Weighted clusters for the spin-1/2 XY model on the Shastry–Sutherland lattice with the diagonals of its squares, J = (1, 1, 1), Δ = 0

Spins 1/2 sit on the infinite Shastry–Sutherland lattice with the diagonals of its squares. Its 2D cell has four sites (A1 to A4), and A3(0,−1) is A3 shifted by (0,−1) cells. Each cell's 14 bonds form three symmetry classes:
class 1, J₁ = 1: A1–A3, A1–A3(0,−1), A1–A4, A1–A4(−1,0), A2–A3, A2–A3(1,0), A2–A4, A2–A4(0,1) (making a connected net)
class 2, J₂ = 1: A1–A2(−1,0), A3–A4(0,1) (making dimers)
class 3, J₃ = 1: A1–A2, A1–A2(−1,−1), A3–A4, A3–A4(−1,1) (diagonals, making chains)
H = Σ J (SˣᵢSˣⱼ + SʸᵢSʸⱼ + Δ SᶻᵢSᶻⱼ) counts each bond once, with Δ = 0 and ħ = 1. Bound the ground-state energy per site, e.

Bounds are rounded outwards (lower ones down, upper ones up), and a tiny safety margin can shift even round values. Unless stated otherwise, gaps and percentages come from the printed numbers.

Let t₁, t₂, t₃ be the means of ⟨SˣSˣ + SʸSʸ⟩ over each class and z₁, z₂, z₃ those of ⟨SᶻSᶻ⟩ over each class. Then e = 2t₁ + 0.5 t₂ + t₃. One bond splits by its total Sᶻ, with levels −0.5, 0.5, 0. Term by term, e ≥ −(7/2) × 0.5 = −1.7500.

Any state bounds e from above. These repeat a unit along the given cell vectors, perhaps with commuting or disjoint gates on top, so that interval arithmetic can evaluate them on the infinite lattice.
optimized unit | repeated by | e ≤
four unentangled spins | (1,0) (0,1) | −0.375 + 10⁻⁶
four spins with 14 commuting gates exp(−iθSᶻSᶻ), one a bond, in local axes | (1,0) (0,1) | −0.4351
one 16-site cluster | (2,0) (0,2) | −0.4238
one 16-site cluster joined by three 4-site gates | (2,0) (0,2) | −0.4390

For Anderson's cluster bound, spread one cell's total couplings, 8 for t₁, 2 for t₂, 4 for t₃, 0 for z₁, 0 for z₂ and 0 for z₃, over the matching terms in a cluster, to make an operator W. Averaged over its symmetry copies, ⟨W⟩ = 4e in the ground state, so e ≥ λ/4 for its lowest eigenvalue λ. The weights can be tuned, and other terms added with weights that cancel over equivalent places, since neither changes that average. These are six of 50 clusters tried with tuned weights, each the best trade-off of bound and simplicity in its size range, except V, picked as a weaker contrast:
I, a class-1 bond with four of its nine neighbours: A1, A3, A2, A4, A2(−1,0), A4(−1,1)
II, A1 with its seven neighbours: A1, A2(−1,0), A3, A4(−1,0), A4, A3(0,−1), A2, A2(−1,−1)
III, A1 with its seven neighbours and two further sites: A1, A2(−1,0), A3, A4(−1,0), A4, A3(0,−1), A2, A2(−1,−1), A1(−1,0), A1(0,1)
IV, a class-2 bond with its ten neighbours: A1, A2(−1,0), A3, A4(−1,0), A4, A3(−1,0), A3(0,−1), A4(−1,1), A2, A1(−1,0), A1(0,1), A2(−1,−1)
V, a tetrahedron with eight of its twelve neighbours: A1, A2, A3, A4, A1(1,0), A2(−1,0), A3(0,−1), A4(0,1), A1(0,1), A2(0,−1), A3(1,0), A4(−1,0)
VI, a class-2 bond with its ten neighbours and two further sites: A1, A2(−1,0), A3, A4(−1,0), A4(0,1), A3(−1,−1), A2, A1(−1,0), A1(0,1), A2(−1,−1), A4, A3(−1,0), A3(0,−1), A4(−1,1)

The table has certified lower bounds on e, with the number of free weights in brackets. The gap is from a row's best bound to the best trial state's energy, relative to that energy's magnitude, 0.4390.
cluster | sites | bonds by class | equal weights | tuned weights | added pair terms | added four-site terms | gap | seconds
I | 6 | 6+1+3 | −0.6271 | −0.5574 (14) | −0.5558 (16) | −0.5395 (43) | 23% | 0.3
II | 8 | 10+2+4 | −0.5590 | −0.5112 (12) | −0.5099 (16) | −0.5036 (62) | 15% | 1
III | 10 | 12+2+6 | −0.5592 | −0.4928 (16) | −0.4876 (30) | not run | 11% | 1
IV | 12 | 16+3+8 | −0.5147 | −0.4874 (10) | −0.4823 (20) | not run | 9.9% | 5
V | 12 | 16+4+6 | −0.5857 | −0.5420 (8) | −0.5412 (14) | not run | 23% | 2
VI | 14 | 20+5+8 | −0.5369 | −0.4829 (14) | −0.4737 (28) | not run | 7.9% | 14
On VI, tuned weights close 55% of the gap from −0.5369 and added pair terms 9.4%. The 10 sites of III beat the 12 of V by 0.0536.

Number the sites of IV from 1 to 12. Each row's terms share its weight evenly.
for | terms | equal weight | mean in a ground state of that W | tuned weight
t₁ | 1–3, 1–4, 2–3, 2–4 | 2 | −0.022 | 3.49
t₁ | 1–5, 1–7, 2–6, 2–8 | 2 | −0.030 | 1.96
t₁ | 3–9, 3–11, 4–10, 4–12 | 2 | −0.137 | 1.31
t₁ | 5–9, 6–10, 7–12, 8–11 | 2 | −0.109 | 1.24
t₂ | 1–2 | 2/3 | −0.269 | 1.94
t₂ | 5–7, 6–8 | 4/3 | −0.359 | 0.06
t₃ | 1–9, 1–12, 2–10, 2–11 | 2 | −0.246 | 2.98
t₃ | 3–5, 3–8, 4–6, 4–7 | 2 | −0.157 | 1.02
z₁ | 1–3, 1–4, 2–3, 2–4 | 0 | −0.0002 | 0.08
z₁ | 1–5, 1–7, 2–6, 2–8 | 0 | −0.015 | 0.62
z₁ | 3–9, 3–11, 4–10, 4–12 | 0 | −0.074 | −0.37
z₁ | 5–9, 6–10, 7–12, 8–11 | 0 | −0.047 | −0.33
z₂ | 1–2 | 0 | −0.060 | −0.28
z₂ | 5–7, 6–8 | 0 | −0.131 | 0.28
z₃ | 1–9, 1–12, 2–10, 2–11 | 0 | −0.080 | 0.64
z₃ | 3–5, 3–8, 4–6, 4–7 | 0 | −0.037 | −0.64
Equal weights let t₁ be −0.137 on 3–9 but −0.022 on the equivalent 1–3. Tuning gives these two terms the weights 0.33 and 0.87, and both means become −0.025 in a mixture of the tuned W's lowest states. For total Sᶻ = 0, 1, 2, 3, 4, W's lowest levels are −1.9498, −1.9422, −1.9207, −1.8888, −1.8690, and no other sector goes below the least of them. With these rounded weights, interval Cholesky factorization proves W ≥ −1.9498, so e ≥ −0.4875. The table's −0.4874 comes from a separate certificate, with the weights tuned to seven decimals.

That optimum still tells apart operators that the lattice makes equivalent. Added terms equalize the sets (a), (b) and (c) in turn, each the best of up to four tried, using three of the ten further free weights.
set | added terms | mean just before its turn | weight
(a) | SˣSˣ + SʸSʸ on 3–4 | −0.205 | 0.216
(a) | SˣSˣ + SʸSʸ on 9–11, 10–12 | −0.269 | −0.216
(b) | SˣSˣ + SʸSʸ on 3–10, 3–12, 4–9, 4–11 | 0.021 | 0.443
(b) | SˣSˣ + SʸSʸ on 5–11, 6–12, 7–10, 8–9 | −0.012 | −0.443
(c) | SˣSˣ + SʸSʸ on 5–8, 6–7 | 0.216 | −0.159
(c) | SˣSˣ + SʸSʸ on 9–12, 10–11 | 0.276 | 0.159
The 16 earlier weights are now 3.855, 2.116, 1.039, 0.99, 2.026, −0.026, 3.606, 0.394, −0.074, 0.464, −0.189, −0.201, −0.274, 0.274, −0.163, 0.163. With this rounding, W ≥ −1.9342, so e ≥ −0.4836, a gain of 0.0039. With unrounded weights, the three steps bring 23%, 37% and 40% of the gain. The table's −0.4823 comes from a separate certificate, with all 20 free weights tuned to seven decimals.

The best lower bound is the table's entry for VI with added pair terms, whose certificate isn't printed. So −0.4737 ≤ e ≤ −0.4390, which is 0.0640 to 0.0987 below the unentangled state's −0.375. Diagonalizing 16 sites with periods (2,0) (0,2) gives an uncertified −0.4679.
uncertified mean | optimum of cluster VI | best trial state | difference × coefficient in e
t₁ | −0.0251 | −0.0250 | 0.0002
t₂ | −0.2813 | −0.2607 | 0.0103
t₃ | −0.2828 | −0.2588 | 0.0240
z₁ | −0.0087 | −0.0094 | 0.0000
z₂ | −0.0665 | −0.0450 | 0.0000
z₃ | −0.0664 | −0.0459 | 0.0000
The last column adds up to 0.0345, which differs from cluster VI's gap of 0.0347 owing to rounding.

Retuning cluster IV, without added terms, at other values of Δ gives these bounds, beside some of its uncertified means:
Δ | e ≥ | z₁ | z₂ | z₃
−0.6 | −0.5251 | 0.25 | 0.25 | 0.25
−0.4 | −0.4430 | 0.001 | −0.06 | −0.06
−0.2 | −0.4632 | −0.004 | −0.07 | −0.07
0.2 | −0.5158 | −0.01 | −0.09 | −0.08
0.4 | −0.5490 | −0.02 | −0.10 | −0.09
0.8 | −0.6265 | −0.02 | −0.12 | −0.11
Used as a trial state at another Δ, the original ground state has energy e + (2z₁ + 0.5 z₂ + z₃)(Δ), which can't be below that row's bound. Since e ≤ −0.4390, Δ = 0.8 gives 2z₁ + 0.5 z₂ + z₃ ≥ (−0.6265 + 0.4390)/0.8 ≥ −0.235 and Δ = −0.4 gives 2z₁ + 0.5 z₂ + z₃ ≤ (−0.4430 + 0.4390)/(−0.4) ≤ 0.010.